Casimir bounds for a Heisenberg magnet on a triangular prism

Site i has spin sᵢ and spin vector Sᵢ (ħ = 1). Enclose the lowest eigenvalue E₀ of
  (a) H = S₁·S₂ + S₁·S₃ + 2S₁·S₄ + S₂·S₃ + 2S₂·S₅ + 2S₃·S₆ + S₄·S₅ + S₄·S₆ + S₅·S₆, with all spins 1/2
  (b) H = −S₁·S₂ − S₁·S₃ − S₁·S₄ − S₂·S₃ − S₂·S₅ − S₃·S₆ + 2S₄·S₅ + 2S₄·S₆ + 2S₅·S₆, with all spins 1/2

(a) Giving each term its own lowest eigenvalue, E₀ ≥ −9. Larger blocks can do better, and the addition of angular momenta solves some of them.

If the spins of two groups of sites add up to p ≥ q, the scalar product of their spin vectors is at least −q(p + 1). Allowing stars (a site with some of its neighbours), write H as the sum of the left sides in
  S₁·S₄ ≥ −(1/2)·(3/2) = −3/4
  S₂·S₅ ≥ −3/4
  S₃·S₆ ≥ −3/4
  (1/2)S₁·(S₂ + S₃ + S₄) ≥ −(1/2)·(1/2)·(5/2) = −5/8
  (1/2)S₂·(S₁ + S₃ + S₅) ≥ −5/8
  (1/2)S₃·(S₁ + S₂ + S₆) ≥ −5/8
  (1/2)S₄·(S₁ + S₅ + S₆) ≥ −5/8
  (1/2)S₅·(S₂ + S₄ + S₆) ≥ −5/8
  (1/2)S₆·(S₃ + S₄ + S₅) ≥ −5/8
The shared terms add up: 1 + 1/2 + 1/2 = 2 for S₁·S₄, S₂·S₅, S₃·S₆; 1/2 + 1/2 = 1 for S₁·S₂, S₁·S₃, S₂·S₃, S₄·S₅, S₄·S₆, S₅·S₆. So E₀ ≥ −6. Allowing fully connected groups gains nothing. Allowing bipartite blocks (two groups with every bond between them) gains nothing.

For an upper bound, take 5a − b − c, where a = (1,4)(2,5)(3,6), b = (1,5)(2,6)(3,4), c = (1,6)(2,4)(3,5) are products of singlets (↑↓ − ↓↑)/√2. Between two of them, Sᵢ·Sⱼ is −3/4 or 3/4 times the overlap if their bonds link i to j in an odd or even number of steps, and otherwise 0. So
  ⟨a|H|a⟩ = (3/4)(−2 − 2 − 2) = −9/2
  ⟨a|b⟩ = 1/4, ⟨a|H|b⟩ = (3/16)(1 + 1 − 2 + 1 − 2 − 2 + 1 + 1 + 1) = 0
  ⟨a|c⟩ = 1/4, ⟨a|H|c⟩ = (3/16)(1 + 1 − 2 + 1 − 2 − 2 + 1 + 1 + 1) = 0
  ⟨b|H|b⟩ = (3/4)(0) = 0
  ⟨b|c⟩ = 1/4, ⟨b|H|c⟩ = (3/16)(1 + 1 − 2 + 1 − 2 − 2 + 1 + 1 + 1) = 0
  ⟨c|H|c⟩ = (3/4)(0) = 0
and ⟨H⟩ = [25·(−9/2)]/[25 − 10·(1/4) − 10·(1/4) + 1 + 2·(1/4) + 1] = −5.

Hence −6 ≤ E₀ ≤ −5, a gap of 20% of the trial energy's depth below the spectrum's mean (at 0). Numerically (uncertified) E₀ ≈ −5.0000, so the lower bound has all of the slack.

(b) Term by term, E₀ ≥ −6.

Allowing stars, write H as the sum of the left sides in
  −S₁·S₂ ≥ −1/4
  −S₁·S₃ ≥ −1/4
  −S₁·S₄ ≥ −1/4
  −S₂·S₃ ≥ −1/4
  −S₂·S₅ ≥ −1/4
  −S₃·S₆ ≥ −1/4
  S₄·(S₅ + S₆) ≥ −(1/2)·2 = −1
  S₅·(S₄ + S₆) ≥ −1
  S₆·(S₄ + S₅) ≥ −1
Here 1 + 1 = 2 for S₄·S₅, S₄·S₆, S₅·S₆. So E₀ ≥ −9/2 = −4.5.

Over all pairs of a group with total spin S, Σ Sᵢ·Sⱼ = [S(S+1) − Σ sᵢ(sᵢ+1)]/2. Allowing fully connected groups, write H as the sum of the left sides in
  −S₁·S₂ ≥ −1/4
  −S₁·S₃ ≥ −1/4
  −S₁·S₄ ≥ −1/4
  −S₂·S₃ ≥ −1/4
  −S₂·S₅ ≥ −1/4
  −S₃·S₆ ≥ −1/4
  2[S₄·S₅ + S₄·S₆ + S₅·S₆] ≥ 2(3/4 − 3·(3/4))/2 = −3/2
So E₀ ≥ −3. Allowing bipartite blocks gains nothing.

For an upper bound, take the state with
  the singlet S₄·S₅ = −3/4
  S₁ᶻ = S₂ᶻ = S₃ᶻ = S₆ᶻ = 1/2
A bond between separate factors of the state gives ⟨Sᵢᶻ⟩⟨Sⱼᶻ⟩. This gives ⟨H⟩ = −(1/2)·(1/2) − (1/2)·(1/2) − (1/2)·(1/2) − (1/2)·(1/2) + 2·(−3/4) = −5/2 = −2.5.

Hence −3 ≤ E₀ ≤ −2.5, a gap of 20% of the trial energy's depth below the spectrum's mean (at 0). Numerically E₀ ≈ −2.5549, so the lower bound has 89% of the slack.